Weighted clusters for the transverse-field Ising antiferromagnet on the J₁–J₂ simple cubic lattice, J = (1, 0.3), h = 5

Spins 1/2 with Pauli matrices X, Y, Z sit on the infinite J₁–J₂ simple cubic lattice. Its 3D cell has one site (A), and A(1,0,0) is A shifted by (1,0,0) cells. Each cell's nine bonds form two symmetry classes:
class 1, J₁ = 1: A–A(1,0,0), A–A(0,1,0), A–A(0,0,1) (first neighbours, making a connected net)
class 2, J₂ = 0.3: A–A(1,1,0), A–A(1,−1,0), A–A(1,0,1), A–A(1,0,−1), A–A(0,1,1), A–A(0,1,−1) (second neighbours, making separate nets)
H = Σ J ZᵢZⱼ − h Σ Xᵢ counts each bond once, with h = 5. Bound the ground-state energy per site, e.

Bounds are rounded outwards (lower ones down, upper ones up). Unless stated otherwise, gaps and percentages come from the printed numbers.

Let z₁, z₂ be the means of ⟨ZZ⟩ over each class and x that of ⟨X⟩ over the sites. Then e = 3z₁ + 1.8 z₂ − 5x. A site's X term anticommutes with its half of its bonds, of norm 4.8. Their squares add, so e ≥ −√(5² + 4.8²) ≥ −6.9311.

Any state bounds e from above. These repeat a unit along the given cell vectors, perhaps with commuting or disjoint gates on top, so that interval arithmetic can evaluate them on the infinite lattice.
optimized unit | repeated by | e ≤
one unentangled spin | (1,0,0) (0,1,0) (0,0,1) | −5 + 10⁻⁶
one spin with 9 commuting gates exp(−iθSᶻSᶻ), one a bond, in local axes | (1,0,0) (0,1,0) (0,0,1) | −5.1359
one 16-site cluster | (2,−1,2) (1,2,0) (1,−1,−2) | −5.0833
one 16-site cluster joined by four 4-site gates | (2,−1,2) (1,2,0) (1,−1,−2) | −5.1156

For Anderson's cluster bound, spread one cell's total couplings, 3 for z₁, 1.8 for z₂ and −5 for x, over the matching terms in a cluster, to make an operator W. Averaged over its symmetry copies, ⟨W⟩ = e in the ground state, so e ≥ λ for its lowest eigenvalue λ. The weights can be tuned, and other terms added with weights that cancel over equivalent places, since neither changes that average. These are six of 50 clusters tried with tuned weights, each the best trade-off of bound and simplicity in its size range, except II, picked as a weaker contrast:
I, a triangle with two of its 32 neighbours: A, A(1,0,0), A(0,0,−1), A(0,1,0), A(0,−1,0)
II, a class-2 square with one of its 43 neighbours: A, A(1,1,0), A(2,0,0), A(1,−1,0), A(1,0,0)
III, A with six of its 18 neighbours: A, A(1,0,0), A(−1,0,0), A(0,1,0), A(0,−1,0), A(0,0,1), A(0,0,−1)
IV, a tetrahedron with four of its 37 neighbours and one further site: A, A(1,0,0), A(0,−1,0), A(0,0,−1), A(1,−1,−1), A(−1,0,0), A(0,1,0), A(0,0,1), A(−1,1,1)
V, A with ten of its 18 neighbours: A, A(−1,0,0), A(1,0,0), A(0,1,0), A(0,−1,0), A(0,0,1), A(0,0,−1), A(−1,1,0), A(−1,−1,0), A(−1,0,1), A(−1,0,−1)
VI, a class-1 bond with ten of its 26 neighbours and two further sites: A, A(1,0,0), A(−1,0,0), A(2,0,0), A(−2,0,0), A(3,0,0), A(0,1,0), A(0,−1,0), A(0,0,1), A(0,0,−1), A(1,1,0), A(1,−1,0), A(1,0,1), A(1,0,−1)

The table has certified lower bounds on e, with the number of free weights in brackets. The gap is from a row's best bound to the best trial state's energy, relative to that energy's magnitude, 5.1359.
cluster | sites | bonds by class | equal weights | tuned weights | added pair terms | added three-site terms | gap | seconds
I | 5 | 4+5 | −5.4728 | −5.3872 (4) | −5.3382 (8) | −5.3382 (17) | 3.9% | 0.1
II | 5 | 4+4 | −5.5266 | −5.5033 (1) | none free | none free | 7.2% | <0.1
III | 7 | 6+12 | −5.4146 | −5.2790 (1) | none free | none free | 2.8% | 0.5
IV | 9 | 6+18 | −5.5623 | −5.2642 (4) | −5.2588 (8) | −5.2584 (27) | 2.4% | 1
V | 11 | 14+20 | −5.3210 | −5.2110 (12) | −5.1646 (37) | −5.1633 (205) | 0.53% | 48
VI | 14 | 17+24 | −5.3396 | −5.2048 (9) | −5.1605 (36) | not run | 0.48% | 43
On VI, tuned weights close 66% of the gap from −5.3396 and added pair terms 22%.

Number the sites of V from 1 to 11. Each row's terms share its weight evenly.
for | terms | equal weight | mean in a ground state of that W | tuned weight
z₁ | 1–2 | 3/14 | −0.126 | 0.57
z₁ | 1–3 | 3/14 | −0.158 | 0.34
z₁ | 1–4, 1–5, 1–6, 1–7 | 6/7 | −0.143 | 1.56
z₁ | 2–8, 2–9, 2–10, 2–11 | 6/7 | −0.157 | 0.35
z₁ | 4–8, 5–9, 6–10, 7–11 | 6/7 | −0.214 | 0.18
z₂ | 1–8, 1–9, 1–10, 1–11 | 0.36 | −0.008 | 0.9
z₂ | 2–4, 2–5, 2–6, 2–7 | 0.36 | −0.009 | 0.35
z₂ | 3–4, 3–5, 3–6, 3–7 | 0.36 | −0.039 | 0.2
z₂ | 4–6, 4–7, 5–6, 5–7 | 0.36 | −0.074 | 0.23
z₂ | 8–10, 8–11, 9–10, 9–11 | 0.36 | −0.074 | 0.12
x | 1 | −5/11 | 0.919 | −3.43
x | 2 | −5/11 | 0.926 | −0.45
x | 3 | −5/11 | 0.978 | −0.01
x | 4, 5, 6, 7 | −20/11 | 0.952 | −0.71
x | 8, 9, 10, 11 | −20/11 | 0.952 | −0.4
Equal weights let x be 0.919 on site 1 but 0.978 on the equivalent site 3. Tuning gives these two terms the weights −3.4 and −0.010, and both means become 0.963 in a mixture of the tuned W's lowest states. With these rounded weights, interval Cholesky factorization proves W ≥ −5.2110, so e ≥ −5.2110.

That optimum still tells apart operators that the lattice makes equivalent. Added terms equalize the sets (a), (b) and (c) in turn, each the best of up to four tried, using ten of the 25 further free weights.
set | added terms | mean just before its turn | weight
(a) | Y₁Y₂ | 0.131 | 1.768
(a) | Y₁Y₃ | 0.088 | −0.192
(a) | Y₁Y₄, Y₁Y₆, Y₁Y₅, Y₁Y₇ | 0.096 | −1.465
(a) | Y₂Y₈, Y₂Y₁₀, Y₂Y₉, Y₂Y₁₁ | 0.099 | −0.043
(a) | Y₄Y₈, Y₅Y₉, Y₆Y₁₀, Y₇Y₁₁ | 0.079 | −0.068
(b) | Y₁Y₈, Y₁Y₉, Y₁Y₁₀, Y₁Y₁₁ | 0.009 | 0.172
(b) | Y₂Y₄, Y₂Y₅, Y₂Y₆, Y₂Y₇ | 0.010 | −0.663
(b) | Y₃Y₄, Y₃Y₅, Y₃Y₆, Y₃Y₇ | 0.059 | 0.217
(b) | Y₅Y₆, Y₅Y₇, Y₄Y₆, Y₄Y₇ | 0.042 | 0.246
(b) | Y₉Y₁₀, Y₉Y₁₁, Y₈Y₁₀, Y₈Y₁₁ | 0.040 | 0.028
(c) | Y₂Y₃ | −0.100 | −0.062
(c) | Y₄Y₅, Y₆Y₇ | 0.013 | 0.094
(c) | Y₈Y₉, Y₁₀Y₁₁ | 0.011 | −0.032
The 15 earlier weights are now 2.29, −0.032, −0.01, 0.779, −0.027, 1.315, 0.124, 0.129, 0.096, 0.136, −3.217, −1.34, −0.046, −0.213, −0.184. With this rounding, W ≥ −5.1694, so e ≥ −5.1694, a gain of 0.0416. With unrounded weights, the three steps bring 70%, 20% and 11% of the gain (101% in all, owing to rounding). The table's −5.1646 comes from a separate certificate, with all 37 free weights tuned to seven decimals.

The best lower bound is the table's entry for VI with added pair terms, whose certificate isn't printed. So −5.1605 ≤ e ≤ −5.1359, which is 0.1359 to 0.1605 below the unentangled state's −5.
uncertified mean | optimum of cluster VI | best trial state | difference × coefficient in e
z₁ | −0.0878 | −0.0770 | 0.0324
z₂ | −0.0268 | −0.0065 | 0.0365
x | 0.9698 | 0.9787 | −0.0445
The last column adds up to 0.0244, which differs from cluster VI's gap of 0.0246 owing to rounding.

Retuning cluster V, without added terms, at other values of h gives these bounds, beside its uncertified means:
h | e ≥ | z₁ | z₂ | x
2 | −2.4542 | −0.20 | −0.13 | 0.82
3 | −3.3267 | −0.14 | −0.10 | 0.91
4 | −4.2563 | −0.11 | −0.08 | 0.94
6 | −6.1791 | −0.08 | −0.06 | 0.97
7 | −7.1555 | −0.07 | −0.05 | 0.98
9 | −9.1230 | −0.05 | −0.04 | 0.99
Used as a trial state at another h, the original ground state has energy e + (−x)(h − 5), which can't be below that row's bound. Since e ≤ −5.1359, h = 9 gives x ≤ (−9.1230 + 5.1359)/(−4) ≤ 0.997 and h = 3 gives x ≥ (−3.3267 + 5.1359)/2 ≥ 0.904.